The zero-point energy of springs on an infinite stub chain

Each site has a position x and a momentum p = −i∂/∂x. H is the sum of h over all shifts of the site numbers by multiples of 3. Enclose the ground-state energy per cell, e₀, for
  (a) 2h = p₁² + p₂² + p₃² + 4x₁² + 4x₂² + 4x₃² + (x₁ − x₂)² + (x₁ − x₃)² + (x₃ − x₄)²
  (b) 2h = p₁² + p₂² + p₃² + x₁² + x₂² + 4x₃² + 3(x₁ − x₂)² + 4(x₁ − x₃)² + 4(x₃ − x₄)²
  (c) 2h = p₁² + p₂² + p₃² + 3x₁² + x₂² + x₃² + (x₁ − x₂)² + 4(x₁ − x₃)² + (x₃ − x₄)²

Bounds are rounded outwards (lower ones down, upper ones up), and the rounded matrix W has its diagonal lowered where the proof needs it. Percentages come from the rounded numbers as printed.

(a) The potential is xᵀKx/2, with K = {K₁₁ = 7, K₁₂ = −1, K₁₃ = −1, K₂₂ = 5, K₃₃ = 6, K₃₄ = −1}, symmetric and periodic, with traces taken per cell. Dropping the springs gives e₀ ≥ 3, and a product of Gaussians gives e₀ ≤ ½Σ√Kᵢᵢ = √5/2 + √6/2 + √7/2 ≤ 3.6657. The exact answer is ½ tr √K, so let W be a rounded, symmetric √K. With A = ∇ + Wx and R = K − W², 2H = A†·A + ΣWᵢᵢ + xᵀRx. If R is diagonally dominant then R ⪰ 0, and ½ tr W is a lower bound. The energy of the state exp(−xᵀWx/2) exceeds that by ¼ tr(RW⁻¹), which is at most (tr R)/(4w) if W ⪰ w > 0.

Take W = {W₁₁ = 2.6, W₁₂ = −0.2, W₁₃ = −0.2, W₂₂ = 2.2, W₃₃ = 2.4, W₃₄ = −0.2}.
Then R = {R₁₁ = 0.12, R₁₂ = −0.04, R₁₄ = −0.04, R₂₂ = 0.12, R₂₃ = −0.04, R₃₃ = 0.16, R₃₅ = −0.04, R₃₆ = −0.04}, whose diagonal dominates by 0, 0, 0. So e₀ ≥ 3.6. Gershgorin's discs give w = 2, and e₀ ≤ 3.6 + 0.4/(4·2) = 3.65.

Hence 3.6 ≤ e₀ ≤ 3.65, a gap of 7.7% of the upper bound on what the springs add (3.65 − 3 = 0.65). Numerically (uncertified) e₀ ≈ 3.6411, so the lower bound has 82% of the slack.

(b) Now K = {K₁₁ = 12, K₁₂ = −3, K₁₃ = −4, K₂₂ = 4, K₃₃ = 12, K₃₄ = −4}. Without springs, e₀ ≥ 2, and a product of Gaussians gives e₀ ≤ ½Σ√Kᵢᵢ = 1 + 2√3 ≤ 4.4642.

Keeping only the diagonal and the bonds, take W = {W₁₁ = 3, W₁₂ = −0.6, W₁₃ = −0.6, W₂₂ = 1.6, W₃₃ = 3, W₃₄ = −0.6}.
Then R = {R₁₁ = 1.92, R₁₂ = −0.24, R₁₃ = −0.4, R₁₄ = −0.36, R₂₂ = 1.08, R₂₃ = −0.36, R₃₃ = 2.28, R₃₄ = −0.4, R₃₅ = −0.36, R₃₆ = −0.36}, whose diagonal dominates by 0.16, 0.12, 0.04. So e₀ ≥ 3.8. Gershgorin's discs give w = 1, and e₀ ≤ 3.8 + 5.28/(4·1) = 5.12, which does not improve on the earlier upper bound.

Take W = {W₁₁ = 3.18, W₁₂ = −0.6, W₁₃ = −0.62, W₁₄ = −0.06, W₁₅ = −0.02, W₁₆ = −0.02, W₂₂ = 1.82, W₂₃ = −0.08, W₂₄ = −0.02, W₃₃ = 3.26, W₃₄ = −0.62, W₃₅ = −0.08, W₃₆ = −0.06, W₃₇ = −0.02}.
Then R = {R₁₁ = 0.75, R₁₂ = −0.1016, R₁₃ = −0.1336, R₁₄ = −0.0516, R₁₅ = 0.0128, R₁₆ = 0.0528, R₁₇ = −0.0288, R₁₈ = −0.0028, R₁₉ = −0.0024, R₁,₁₀ = −0.0004, R₂₂ = 0.314, R₂₃ = 0.0168, R₂₄ = 0.0128, R₂₅ = −0.0304, R₂₆ = −0.0292, R₂₇ = −0.0028, R₂₈ = −0.0004, R₂₉ = −0.0004, R₃₃ = 0.5828, R₃₄ = −0.1336, R₃₅ = 0.0168, R₃₆ = −0.0244, R₃₇ = 0.0528, R₃₈ = −0.0292, R₃₉ = −0.0284, R₃,₁₀ = −0.0024, R₃,₁₁ = −0.0004, R₃,₁₂ = −0.0004}, whose diagonal dominates by 0.078, 0.0268, 0.006. So e₀ ≥ 4.13. Gershgorin's discs give w = 1.02, and e₀ ≤ 4.13 + 1.6468/(4·1.02) ≤ 4.5337, which does not improve on the earlier upper bound.

Hence 4.13 ≤ e₀ ≤ 4.4642, a gap of 14% of the upper bound on what the springs add (4.4642 − 2 = 2.4642). Numerically e₀ ≈ 4.2756, so the upper bound has 56% of the slack.

(c) Now K = {K₁₁ = 9, K₁₂ = −1, K₁₃ = −4, K₂₂ = 2, K₃₃ = 6, K₃₄ = −1}. Without springs, e₀ ≥ 1 + √3/2 ≥ 1.8660, and a product of Gaussians gives e₀ ≤ ½Σ√Kᵢᵢ = 3/2 + √2/2 + √6/2 ≤ 3.4319.

Keeping only the diagonal and the bonds, take W = {W₁₁ = 2.7, W₁₂ = −0.2, W₁₃ = −0.8, W₂₂ = 1.2, W₃₃ = 2.1, W₃₄ = −0.2}.
Then R = {R₁₁ = 0.99, R₁₂ = −0.22, R₁₃ = −0.16, R₁₄ = −0.16, R₂₂ = 0.52, R₂₃ = −0.16, R₃₃ = 0.91, R₃₄ = −0.04, R₃₅ = −0.04, R₃₆ = −0.16}, whose diagonal dominates by 0.25, 0.1, 0.19. So e₀ ≥ 3. Gershgorin's discs give w = 1, and e₀ ≤ 3 + 2.42/(4·1) = 3.605, which does not improve on the earlier upper bound.

Take W = {W₁₁ = 2.75, W₁₂ = −0.25, W₁₃ = −0.8, W₁₄ = −0.05, W₂₂ = 1.3, W₂₃ = −0.05, W₃₃ = 2.2, W₃₄ = −0.2, W₃₆ = −0.05}.
Then R = {R₁₁ = 0.69, R₁₂ = −0.0275, R₁₃ = −0.0725, R₁₄ = 0.115, R₁₅ = −0.0125, R₁₆ = −0.08, R₁₇ = −0.0025, R₂₂ = 0.245, R₂₃ = −0.025, R₂₄ = −0.0225, R₂₆ = −0.0025, R₃₃ = 0.4725, R₃₄ = −0.09, R₃₅ = −0.0525, R₃₆ = 0.06, R₃₇ = −0.02, R₃₉ = −0.0025}, whose diagonal dominates by 0.13, 0.1025, 0.005. So e₀ ≥ 3.125. Gershgorin's discs give w = 1, and e₀ ≤ 3.125 + 1.4075/(4·1) = 5563/1600 ≤ 3.4769, which does not improve on the earlier upper bound.

Hence 3.125 ≤ e₀ ≤ 3.4319, a gap of 20% of the upper bound on what the springs add (3.4319 − 1.866 = 1.5659). Numerically e₀ ≈ 3.2929, so the lower bound has 55% of the slack.